A characteristic polynomial for the three-state quantum Potts model on a triangle

The bonds ⟨ij⟩ are 1–2, 1–3, 2–3. Each site has one of three colours. A bond with equal colours has energy J, and each change of one site's colour has amplitude −h. Enclose the lowest eigenvalue E₀ for
  (a) J = −4; h = 3
  (b) J = −1; h = 2
  (c) J = −6; h = 1

Bounds are rounded outwards (lower ones down, upper ones up). Percentages come from the rounded numbers as printed.

(a) No off-diagonal element is positive, so by Perron–Frobenius some ground state is nonnegative and has every symmetry. Up to the site permutations (1 2 3) and (1 2), and renaming the colours, the amplitudes (with their weights) are ψ₁ on AAA (3), ψ₂ on AAB (18), ψ₃ on ABC (6). The weight w counts the configurations that share an amplitude. H is symmetric for the squared norm Σ wψ², and ⟨H⟩ = Σ wψ(Hψ)/Σ wψ². On the amplitudes, H acts as
  (Hψ)₁ = −12ψ₁ − 18ψ₂
  (Hψ)₂ = −3ψ₁ − 13ψ₂ − 6ψ₃
  (Hψ)₃ = −18ψ₂
The sums of the principal minors, size by size, are −12 − 13 = −25; 102 − 108 = −6; 1296. So q(x) = det(x − H) = x³ + 25x² − 6x − 1296.

Expand about a whole number just below the spectrum: q(−23 + u) = u³ − 44u² + 431u − 100. The roots u are real because H is Hermitian, and positive because the signs alternate. With cₖ the coefficient of uᵏ, Σ 1/u = −c₁/c₀ and Σ 1/u² = (c₁² − 2c₀c₂)/c₀², and each sum exceeds the term of the lowest root. Σ 1/u = 431/100 gives E₀ ≥ −22.7680 (Newton's step), and Σ 1/u² = (431² − 2·100·44)/100² gives E₀ ≥ −23 + 100/√176961 ≥ −22.7623. The quotient of the sums is a weighted mean of the roots, so E₀ ≤ −23 + 431·100/176961 ≤ −22.7564. The trial state ψ = (7, 4, 3) has Hψ = (−156, −91, −72) and ⟨H⟩ = (−3276 − 6552 − 1296)/(147 + 288 + 54) = −3708/163 ≤ −22.7484.

Hence −22.7623 ≤ E₀ ≤ −22.7564, a gap of 0.055% of the upper bound's depth below the best unsymmetrized configuration (at −12). Numerically (uncertified) E₀ ≈ −22.76224, so the upper bound has 99% of the slack.

(b) Now
  (Hψ)₁ = −3ψ₁ − 12ψ₂
  (Hψ)₂ = −2ψ₁ − 7ψ₂ − 4ψ₃
  (Hψ)₃ = −12ψ₂
The minors add to −3 − 7 = −10; −3 − 48 = −51; 144. So q(x) = x³ + 10x² − 51x − 144.

Now q(−14 + u) = u³ − 32u² + 257u − 214. Σ 1/u = 257/214 gives E₀ ≥ −13.1674, and Σ 1/u² = (257² − 2·214·32)/214² gives E₀ ≥ −14 + 214/√52353 ≥ −13.0648. Their quotient gives E₀ ≤ −14 + 257·214/52353 ≤ −12.9494. The trial state ψ = (9, 8, 7) has Hψ = (−123, −102, −96) and ⟨H⟩ = (−3321 − 14688 − 4032)/(243 + 1152 + 294) = −7347/563 ≤ −13.0497.

Hence −13.0648 ≤ E₀ ≤ −13.0497, a gap of 0.15% of the trial energy's depth below the best unsymmetrized configuration (at −3). Numerically E₀ ≈ −13.0607, so the upper bound has 73% of the slack.

(c) Now
  (Hψ)₁ = −18ψ₁ − 6ψ₂
  (Hψ)₂ = −ψ₁ − 9ψ₂ − 2ψ₃
  (Hψ)₃ = −6ψ₂
The minors add to −18 − 9 = −27; 156 − 12 = 144; 216. So q(x) = x³ + 27x² + 144x − 216.

Now q(−19 + u) = u³ − 30u² + 201u − 64. Σ 1/u = 201/64 gives E₀ ≥ −18.6816, and Σ 1/u² = (201² − 2·64·30)/64² gives E₀ ≥ −19 + 64/√36561 ≥ −18.6653. Their quotient gives E₀ ≤ −19 + 201·64/36561 ≤ −18.6481. The trial state ψ = (10, 1, 0) has Hψ = (−186, −19, −6) and ⟨H⟩ = (−5580 − 342)/(300 + 18) = −987/53 ≤ −18.6226.

Hence −18.6653 ≤ E₀ ≤ −18.6481, a gap of 2.7% of the upper bound's depth below the best unsymmetrized configuration (at −18). Numerically E₀ ≈ −18.6650, so the upper bound has 98% of the slack.